A ±J spin glass on the triangular lattice, repeating every 12 sites

The infinite triangular lattice consists of the integer points (x, y), with metric R² = x² + xy + y². Spins σ = ±1 have H = −Σ J σσ′, with bonds on the pairs at R² = 1. The couplings have periods (4,0) and (0,3). Counting x from 0 along each row, the rows y = 0 to 2 of a cell are abcd, efgh, ijkl. Two letters name a bond, which may cross into the next cell. Unless listed, J = 1.

Sample 1: J = −1 on ah, bj, cg, dg, ef, eh, gk, il, jk.
Sample 2: J = −1 on ae, aj, bf, bk, cf, ei, fj, hk, ij, il, kl.
Sample 3: J = −1 on ai, dh, di, ef, ei, gh, kl.
Sample 4: J = −1 on ab, ad, ae, ah, ai, aj, be, bf, cf, cg, di, dl, fg, fi, fj, hl, jk.

Bound each sample's ground-state energy per cell, E₀, over all configurations of the infinite lattice.

Per cell, E = −S + 2W, where S is the sum of the strengths |J|, and W is that sum over the broken (positive) terms. A loop with a negative product of J is frustrated: it must break a bond. If such loops are weighted so that those through each term add to at most its strength, their total weight is at most W. Those tried here repeat no letter, and loops must close in the infinite lattice.

Sample 1 has S = 36. Its shortest candidates have 3 terms (abj, adh, bef, cfg, dgh, dil, efi, ehl, eil, ghk), and the best weights give W ≥ 7. Breaking ab, cf, dh, di, ef, el, gk in every cell would pay for these, but gives aebj no break. Allowing up to 4, 5 terms (28, 68 candidates) gives 8, 9.
The certificate puts weight 1 on adh, dil, efi, ehl, ghk, abji, bcgf, aebkj, cdgjf. So E₀ ≥ −36 + 2·9 = −18.
Setting σ = +1 on the whole cell breaks ah, bj, cg, dg, ef, eh, gk, il, jk, so W = 9 and E₀ = −18. The shortest loops proved 78% of W. A ground state can break terms with spare strength only at zero density, and here these are ck, cl, kl.

Sample 2 has S = 36. Its shortest candidates have 3 terms (abe, abj, aeh, bck, bef, bjk, cfg, ckl, dil, efi, fgj, ghk), and the best weights give W ≥ 7. Breaking ae, bj, ck, di, ef, fg, gh in every cell would pay for these, but gives adli no break. Allowing up to 4, 5 terms (32, 70 candidates) gives 8, 9.
The certificate puts weight 1 on aeh, abj, bef, bck, cfg, diel, ghlk, adcli, dgjkh. So E₀ ≥ −36 + 2·9 = −18.
Setting σ = +1 only on j, k breaks ae, bf, bj, cf, ck, ei, gj, gk, il, so W = 9 and E₀ = −18. The shortest loops proved 78% of W. Strength is spare on fi, fj, ij.

Sample 3 has S = 36. Its shortest candidates have 3 terms (adh, aij, bef, ckl, dil, eil, ghk, hkl), and the best weights give W ≥ 6. Breaking ad, ai, be, ck, hk, il in every cell would pay for these, but gives abfe no break. Allowing up to 4, 5 terms (26, 62 candidates) gives 13/2, 7.
The certificate puts weight 1 on aij, adh, ckl, dil, ghk, bcfe, abfie. So E₀ ≥ −36 + 2·7 = −22.
Setting σ = +1 on the whole cell breaks ai, dh, di, ef, ei, gh, kl, so W = 7 and E₀ = −22. The shortest loops proved 86% of W. Strength is spare on bj, bk, cd, cg, dg, eh, el, fg, fj, gj, hl, jk.

Sample 4 has S = 36. Its shortest candidates have 3 terms (abe, adi, bjk, cdg, cdl, cfg, efi, ehl, gjk, hkl), and the best weights give W ≥ 7.
The certificate puts weight 1 on abe, adi, cfg, cdl, efi, gjk, hkl. So E₀ ≥ −36 + 2·7 = −22.
Setting σ = −1 only on a, f breaks be, cg, di, dl, ef, hl, jk, so W = 7 and E₀ = −22. Strength is spare on ah, aj, bc, bf, bj, bk, ck, dg, dh, eh, el, fj, gh, ij, il.

All this took 0.4 s, with the cell's loops already listed.